An infinite GaS-type layer of AlS, with a cell of 6.8 bohr and model ions

The sheet has two axes of 6.8 bohr at 120°, and each cell holds Al at ±(0, 0, 2.25) and S at (1/3, 2/3, 4.35), (1/3, 2/3, −4.35), given as two fractions of those axes and a height z in bohr. The atoms are clamped model ions, with Z = 3, r_c = 1.15 for Al, and Z = 6, r_c = 0.8 for S. They repel as point charges, and attract an electron by −Z[erf(2r/r_c + 2) + erf(2r/r_c − 2)]/2r. Electrons, N = 18 per cell, move in all of three-dimensional space with kinetic energy p²/2 and repulsion 1/r (atomic units). Bound the ground-state energy per cell, e, in the limit of large periodic supercells.

Bounds are rounded outwards (lower ones down, upper ones up). Gaps and percentages come from the printed numbers.

From below. Replace the repulsion by erf(r/s)/r with s = 1.5, which is smaller and has a positive Fourier transform. Its energy then lies above its tangent at any reference charge (Onsager). Neutralize each ion by Gaussian clouds ∝ exp(−r²/w²), with the charges Al 1.6 (w = 2.3) + 1.4 (w = 3); S 6 (w = 1.6). The electrons become independent, and a cloud of charge q adds q erf(r/√(w² + s²))/r to its ion's potential, which makes it short-ranged:

r | 0.4 | 0.9 | 2 | 3 | 4
Al | 0.88 | 0.20 | −0.49 | −0.16 | −0.048
S | 1.9 | −1.3 | −0.59 | −0.11 | −0.015

The constants per cell are −N/(s√π) = −6.770 for the electrons' self-energy, −17.504 for the clouds', and 2.098 from the leftover repulsions Σqq′ erfc(d/√(w² + w′² + s²))/d between sites at distance d. They come from these pairs, at unrounded d:

pair | d | number per cell | energy
Al–S | 4.452 | 6 | 1.636
Al–Al | 4.500 | 1 | 0.229
Al–Al | 6.800 | 6 | 0.144
S–S | 6.800 | 6 | 0.013
Al–S | 7.679 | 6 | 0.028
others | – | – | 0.048

Neumann walls can only lower the levels, so cut space at a centred slab of thickness 18. Outside it the potential exceeds −0.0047, so nothing there lies below the Fermi level, −0.120. Each screened ion's potential is negative from the walls on, so adding its mirror images lowers the potential inside and makes it periodic. Those bands are certified with 2717 cosine and plane waves, where a Schur complement for the others costs 0.0057, and on 100 k-points, where concavity in k costs 0.034. With both allowances they sum to at least −6.018, and the occupied ones, with all but the farthest waves' part of that complement, are:

band | parity | near k = 0 | sampled range | electrons | energy
1 | even in z | −0.705 | −0.705 to −0.674 | 2 | −1.370
2 | odd in z | −0.703 | −0.703 to −0.673 | 2 | −1.366
3 | even in z | −0.330 | −0.348 to −0.320 | 2 | −0.662
4 | odd in z | −0.241 | −0.328 to −0.239 | 2 | −0.587
5 | even in z | −0.171 | −0.276 to −0.171 | 2 | −0.486
6 | odd in z | −0.169 | −0.266 to −0.169 | 2 | −0.442
7 | even in z | −0.171 | −0.231 to −0.171 | 2 | −0.420
8 | odd in z | −0.169 | −0.203 to −0.169 | 2 | −0.385
9 | even in z | −0.135 | −0.151 to −0.120 | 2 | −0.265
The energies total −5.983. Concavity, the farthest waves and rounding take off another 0.035.

From above. Take Bloch orbitals that vanish on the walls (2596 waves, periodic parts frozen around each of 36 k-points). Confining the electric field to the slab can only raise its energy (Thomson), which bounds the electrostatics by an Ewald sum over mirror images, whose cores only repel. The freezing damps exchange at separation r by no more than a factor 1 − (r/19)², and what lies beyond is negative and dropped.

trial state | kinetic | ions and Hartree ≤ | exchange ≤ | e ≤ | time
unpolarized | 8.434 | −26.195 | −5.230 | −22.99 | 93 s

The lower bound depends on the clouds as follows, each with its own s. The sums list the three constants in the order above, and gaps are relative to the trial state's exchange energy.

clouds | s | constants + bands | e ≥ | gap to −22.99, over 5.230 | time
points (w = 0) | 2.3 | −4.415 − 22.077 + 0.163 − 5.077 | −31.41 | 161% | 10 s
Al 3 (w = 2.6); S 6 (w = 1.6) | 1.5 | −6.770 − 17.520 + 1.964 − 5.868 | −28.20 | 100% | 10 s
Al 1.6 (w = 2.3) + 1.4 (w = 3); S 6 (w = 1.6) | 1.5 | −6.770 − 17.504 + 2.098 − 6.018 | −28.20 | 100% | 10 s

At fixed clouds, s trades two losses, measured here in the best trial state: the dropped repulsion erfc(r/s)/r, mirror images included, and the energy of the density's fluctuations about its mean.

s | dropped repulsion | fluctuations | constants + bands | e ≥
0.68 | 0.436 | 10.1 | −14.934 − 19.893 + 1.491 − 1.528 | −34.87
1 | 0.952 | 5.65 | −10.155 − 19.069 + 1.666 − 2.500 | −30.06
1.5 | 2.15 | 2.83 | −6.770 − 17.504 + 2.098 − 6.018 | −28.20
1.9 | 3.41 | 1.82 | −5.345 − 16.186 + 2.606 − 9.767 | −28.70
2.2 | 4.49 | 1.36 | −4.616 − 15.226 + 3.098 − 12.846 | −29.59

The walls can also be moved in. The spreads are the electrons' uncertified rms z.

slab | potential outside ≥ | e ≥ (Neumann) | spread | e ≤ (Dirichlet) | spread
14 | −0.22 | −28.70 | some at the floor | −22.57 | 3.93
16 | −0.036 | −28.24 | 4.07 | −22.93 | 4.01
18 | −0.0047 | −28.20 | 4.04 | −22.99 | 4.04

So −28.20 ≤ e ≤ −22.99, a gap of 0.289 per electron. Per cell it is 100% of the trial exchange energy and 23% of the upper bound's size. Narrowing the slab to 14 costs 0.50 below and 0.42 above, and there the proved floor outside, which is not sharp, limits the Fermi level. At s = 1.5 the two losses make up 41.3% and 54.3% of the gap, and the band sum's allowances 0.8%, which leaves 3.6% for the rest.